Weighted clusters for the spin-1/2 Heisenberg model on the trellis lattice, J = (1, 0.5, 0.4)

Spins 1/2 sit on the infinite trellis lattice (3³.4²). Its 2D cell has two sites (A1, A2), and A1(1,0) is A1 shifted by (1,0) cells. Each cell's five bonds form three symmetry classes:
class 1, J₁ = 1: A1–A1(1,0), A2–A2(1,0) (making chains)
class 2, J₂ = 0.5: A1–A2, A1–A2(1,0) (making chains)
class 3, J₃ = 0.4: A1–A2(0,1) (making dimers)
H = Σ J Sᵢ·Sⱼ counts each bond once, with ħ = 1. Bound the ground-state energy per site, e.

Bounds are rounded outwards (lower ones down, upper ones up). Unless stated otherwise, gaps and percentages come from the printed numbers.

Let c₁, c₂, c₃ be the means of ⟨S·S⟩ over each class. Then e = c₁ + 0.5 c₂ + 0.2 c₃. Adding angular momenta shows 2c₁ ≥ −1 on a two-arm star (A1, A1(1,0), A1(−1,0)), 2c₁ + c₃ ≥ −5/4 on a three-arm star (A1, A1(1,0), A1(−1,0), A2(0,1)) and c₁ + 2c₂ ≥ −3/4 on a triangle (A1, A2, A2(1,0)). Multiplying by 0.175, 0.2 and 0.25 and summing gives e ≥ −0.6125.

Any state bounds e from above. These repeat a unit along the given cell vectors, perhaps with commuting or disjoint gates on top, so that interval arithmetic can evaluate them on the infinite lattice.
optimized unit | repeated by | e ≤
22 unentangled spins | (5,−1) (1,2) | −0.3071
18 spins with 45 commuting gates exp(−iθSᶻSᶻ), one a bond, in local axes | (4,1) (1,−2) | −0.4358
one 16-site cluster | (3,1) (2,−2) | −0.4396
one 16-site cluster joined by two 4-site gates | (3,1) (2,−2) | −0.4575

For Anderson's cluster bound, spread one cell's total couplings, 2 for c₁, 1 for c₂ and 0.4 for c₃, over the matching terms in a cluster, to make an operator W. Averaged over its symmetry copies, ⟨W⟩ = 2e in the ground state, so e ≥ λ/2 for its lowest eigenvalue λ. The weights can be tuned, and other terms added with weights that cancel over equivalent places, since neither changes that average. These are six of 50 clusters tried with tuned weights, each the best trade-off of bound and simplicity in its size range, except IV, picked as a weaker contrast:
I, A1 with its five neighbours: A1, A2(0,1), A2, A2(1,0), A1(1,0), A1(−1,0)
II, A1 with its five neighbours and two further sites: A1, A2(0,1), A2, A2(1,0), A1(1,0), A1(−1,0), A1(2,0), A1(−2,0)
III, A1 with its five neighbours and four further sites: A1, A2(0,1), A2, A2(1,0), A1(1,0), A1(−1,0), A2(1,1), A2(−1,1), A1(2,0), A1(−2,0)
IV, a class-3 bond with its eight neighbours: A1, A2(0,1), A1(1,0), A1(−1,0), A2(1,1), A2(−1,1), A2, A1(0,1), A2(1,0), A1(−1,1)
V, A1 with its five neighbours and six further sites: A1, A2(0,1), A2, A2(1,0), A1(1,0), A1(−1,0), A2(1,1), A2(−1,1), A2(−1,0), A2(2,0), A1(2,0), A1(−2,0)
VI, a square with its ten neighbours and two further sites: A1, A1(1,0), A2(1,1), A2(0,1), A1(0,1), A2(1,0), A1(1,−1), A2(0,2), A2, A1(1,1), A1(−1,1), A2(2,0), A1(−1,0), A1(2,0), A2(−1,1), A2(2,1)

The table has certified lower bounds on e, with the number of free weights in brackets. The gap is from a row's best bound to the best trial state's energy, relative to that energy's magnitude, 0.4575.
cluster | sites | bonds by class | equal weights | tuned weights | added pair terms | added four-site terms | gap | seconds
I | 6 | 3+4+1 | −0.6270 | −0.5370 (2) | none free | none free | 17% | <0.1
II | 8 | 5+4+1 | −0.6589 | −0.5292 (3) | −0.5281 (5) | −0.5275 (11) | 15% | 0.2
III | 10 | 7+4+3 | −0.5688 | −0.5109 (5) | −0.5034 (12) | −0.5007 (74) | 9.4% | 0.9
IV | 10 | 6+8+3 | −0.6486 | −0.5319 (3) | −0.5287 (4) | −0.5268 (14) | 15% | 0.4
V | 12 | 9+8+3 | −0.5465 | −0.5049 (8) | −0.4994 (21) | not run | 9.2% | 0.7
VI | 16 | 10+12+6 | −0.5498 | −0.5207 (6) | −0.5199 (16) | not run | 14% | 24
On V, tuned weights close 47% of the gap from −0.5465 and added pair terms 6.2%. The 12 sites of V beat the 16 of VI by 0.0205.

Number the sites of V from 1 to 12. Each row's terms share its weight evenly.
for | terms | equal weight | mean in a ground state of that W | tuned weight
c₁ | 1–5, 1–6 | 4/9 | −0.359 | 1.255
c₁ | 2–7, 2–8 | 4/9 | −0.464 | 0.149
c₁ | 3–4 | 2/9 | −0.247 | 0.007
c₁ | 3–9, 4–10 | 4/9 | −0.654 | 0.01
c₁ | 5–11, 6–12 | 4/9 | −0.512 | 0.579
c₂ | 1–3, 1–4 | 0.25 | −0.036 | 0.333
c₂ | 3–6, 4–5 | 0.25 | −0.061 | 0.329
c₂ | 5–10, 6–9 | 0.25 | 0.031 | 0.218
c₂ | 9–12, 10–11 | 0.25 | −0.124 | 0.12
c₃ | 1–2 | 2/15 | −0.258 | 0.16
c₃ | 5–7, 6–8 | 4/15 | −0.271 | 0.24
Equal weights let c₁ be −0.654 on 3–9 but −0.247 on the equivalent 3–4. Tuning gives these two terms the weights 0.0050 and 0.0070, and both means become −0.440 in a mixture of the tuned W's lowest states. For total Sᶻ = 0, 1, 2, 3, 4, W's lowest levels are −1.0097, −1.0097, −1.0095, −1.0015, −0.8572, and no other sector goes below the least of them. With these rounded weights, interval Cholesky factorization proves W ≥ −1.0097, so e ≥ −0.5049.

That optimum still tells apart operators that the lattice makes equivalent. Added terms equalize the sets (a), (b) and (c) in turn, each the best of up to four tried, using six of the 13 further free weights.
set | added terms | mean just before its turn | weight
(a) | S·S on 2–11, 2–12 | −0.222 | −0.096
(a) | S·S on 5–8, 6–7 | −0.159 | 0.096
(b) | S·S on 1–11, 1–12 | 0.193 | −0.068
(b) | S·S on 3–10, 4–9 | 0.179 | −0.005
(b) | S·S on 5–6 | 0.194 | 0.001
(b) | S·S on 7–8 | 0.244 | 0.072
(c) | S·S on 1–7, 1–8 | 0.172 | 0.04
(c) | S·S on 2–5, 2–6 | 0.167 | −0.117
(c) | S·S on 7–11, 8–12 | 0.199 | 0.077
The eleven earlier weights are now 1.261, 0.09, 0.006, 0.011, 0.632, 0.342, 0.354, 0.202, 0.102, 0.123, 0.277. With this rounding, W ≥ −1.0016, so e ≥ −0.5008, a gain of 0.0041. With unrounded weights, the three steps bring 46%, 33% and 21% of the gain. The table's −0.4994 comes from a separate certificate, with all 21 free weights tuned to seven decimals.

The best lower bound is the table's entry for V with added pair terms, whose certificate isn't printed. So −0.4994 ≤ e ≤ −0.4575, which is 0.1504 to 0.1923 below the unentangled state's −0.3071. Diagonalizing 18 sites with periods (4,1) (1,−2) gives an uncertified −0.4854.
uncertified mean | optimum of cluster V | best trial state | difference × coefficient in e
c₁ | −0.4345 | −0.4206 | 0.0139
c₂ | −0.0376 | −0.0251 | 0.0063
c₃ | −0.2302 | −0.1219 | 0.0217
The last column adds up to 0.0419, which is cluster V's gap.

Retuning cluster V, without added terms, at other values of J₃ gives these bounds, beside its uncertified means:
J₃ | e ≥ | c₁ | c₂ | c₃
−0.2 | −0.4850 | −0.45 | −0.04 | 0.14
0 | −0.4741 | −0.46 | −0.03 | 0.004
0.2 | −0.4857 | −0.45 | −0.03 | −0.16
0.6 | −0.5313 | −0.42 | −0.04 | −0.30
0.8 | −0.5649 | −0.39 | −0.05 | −0.37
1.2 | −0.6516 | −0.33 | −0.06 | −0.49
Used as a trial state at another J₃, the original ground state has energy e + (0.5 c₃)(J₃ − 0.4), which can't be below that row's bound. Since e ≤ −0.4575, J₃ = 1.2 gives c₃ ≥ (−0.6516 + 0.4575)/0.4 ≥ −0.486 and J₃ = 0 gives c₃ ≤ (−0.4741 + 0.4575)/(−0.2) ≤ 0.083.